Quantum bond vibrations in an acyclic C₁₄H₁₆ skeleton

In a Su–Schrieffer–Heeger model without Coulomb terms, 14 π electrons in all, each of spin ½, move on 14 carbon atoms, bonded along 1–2–3–4–5–6–7–8–9–10–11–12, 9–14, 10–13. The one-electron matrix h has −t on each of the 13 bonds, and each t is the coordinate of its own untruncated oscillator, with the potential (t − 1)²/κ and the quantum ω. In units of an unstrained bond's hopping, κ = 0.6 and ω = 0.1. Enclose the ground energy E, counted from the free oscillators' zero-point energy.

Bounds are rounded outwards (lower ones down, upper ones up), and both terms of a bond's energy are rounded so as to lower it. The tables' gaps come from the printed numbers.

At t = 1, det(x + h) = x¹⁴ − 13x¹² + 64x¹⁰ − 150x⁸ + 173x⁶ − 92x⁴ + 19x² − 1. The occupied Hückel levels are −2.125, −1.859, −1.550, −1.225, −0.861, −0.554, −0.280, which before rounding give −16.907. A Lewis structure that doubles 1–2, 3–4, 5–6, 7–8, 9–14, 10–13, 11–12, at t = 1.6, gives E ≤ −7·2.6 = −18.2.

At any geometry the electrons' energy is at least −tr|X|, with X = h − μ, and tr|X| ≤ tr(A + XA⁻¹X)/2 for every matrix A > 0. That is quadratic in the t's, so H lies above a set of softened harmonic oscillators. For μ = 0 and a diagonal A, each atom adds −A/2. A bond gains −ct², with c the mean of 1/A on its two atoms, and its ground energy is −c/(1 − κc) + (ω/2)(√(1 − κc) − 1).
A = 2, as in McClelland's bound, gives E ≥ −14·1 − 13(0.7143 + 0.0082) = −23.3925. Better, take A = 1.5 on the four atoms with one bond, 2 on the eight atoms with two bonds and 2.4 on the two atoms with three bonds:
two bonds of type 1–2: c = 7/12, 1 − κc = 13/20, energy −0.8975 − 0.0097
two bonds of type 1–3: c = 13/24, 1 − κc = 27/40, energy −0.8025 − 0.009
six bonds of type 2–2: c = 1/2, 1 − κc = 7/10, energy −0.7143 − 0.0082
two bonds of type 2–3: c = 11/24, 1 − κc = 29/40, energy −0.6322 − 0.0075
one bond of type 3–3: c = 5/12, 1 − κc = 3/4, energy −0.5556 − 0.0067
So E ≥ −(4·1.5 + 8·2 + 2·2.4)/2 − 2·0.9072 − 2·0.8115 − 6·0.7225 − 2·0.6397 − 1·0.5623 = −23.0141.

From above, relaxing the bonds to t = 1 + κp, with p the bond order, moves the levels to −2.84, −2.56, −2.17, −1.77, −1.29, −0.94, −0.55, at an elastic cost of 3.707. From the unrounded levels, that determinant gives E ≤ −20.531, and mixing in states with one phonon and one electron–hole pair gives E ≤ −20.563 (30 ms). The unrounded levels' HOMO–LUMO gap goes from 0.559 to 1.090. The tables give upper minus lower bound relative to the upper bound's gain over Hückel, here 3.656. The choice A = |X|, with μ at the Fermi level, makes the inequality exact at one geometry. At the relaxed one its diagonal is 1.40, 1.92, 1.74, 1.81, 1.78, 1.77, 1.81, 1.72, 2.16, 2.14, 1.88, 1.46, 1.35, 1.30. The first two rows are worked above, and each later bound is a separate certificate with a full matrix A.
A | E ≥ | gap
a number | −23.3925 | 77%
by number of bonds | −23.0141 | 67%
|X| with every t ≈ 1.39 | −21.259 | 19%
|X| at the relaxed geometry | −20.701 | 3.8%
optimized (9 ms) | −20.699 | 3.7%

At the relaxed geometry the comparison potential touches the true one and is convex, so for classical nuclei that geometry is the global minimum (to 10⁻⁶ in energy). The optimized A leaves frequencies of 0.60, 0.63, 0.65, 0.67, 0.71, 0.73, 0.75, 0.79, 0.81, 0.83, 0.84, 0.85, 0.86 times ω. Against the determinant it loses 0.168, 1.1% of that in the potential's minimum and 98.9% in zero-point energy, while the phonon admixture gains 0.032. Uncertified:
bonds | Hückel p | relaxed t | mean t in the lower bound
1–2 | 0.86 | 1.54 | 1.54
2–3 | 0.50 | 1.25 | 1.25
3–4 | 0.75 | 1.49 | 1.48
4–5, 6–7 | 0.54 | 1.27 | 1.28
5–6 | 0.73 | 1.48 | 1.47
7–8 | 0.76 | 1.50 | 1.48
8–9 | 0.46 | 1.23 | 1.24
9–10 | 0.37 | 1.19 | 1.19
9–14 | 0.80 | 1.52 | 1.51
10–11 | 0.41 | 1.21 | 1.21
10–13 | 0.83 | 1.53 | 1.52
11–12 | 0.91 | 1.56 | 1.56

one change | range of relaxed t | E ≥, relaxed A | E ≥, optimized A | E ≤ | gap
ω = 0.03 | as above | −20.583 | −20.583 | −20.541 | 1.2%
ω = 0.3 | as above | −21.038 | −21.022 | −20.618 | 11%
ω = 0.5 | as above | −21.376 | −21.332 | −20.666 | 18%
ω = 1 | as above | −22.219 | −22.064 | −20.762 | 34%
κ = 0.1 | 1.04 to 1.09 | −17.536 | −17.536 | −17.506 | 5.0%
κ = 0.2 | 1.07 to 1.18 | −18.166 | −18.166 | −18.110 | 4.7%
κ = 0.3 | 1.10 to 1.28 | −18.797 | −18.796 | −18.717 | 4.4%
κ = 1.2 | 1.33 to 2.15 | −24.569 | −24.566 | −24.355 | 2.8%
κ = 1.5 | 1.39 to 2.44 | −26.534 | −26.532 | −26.296 | 2.5%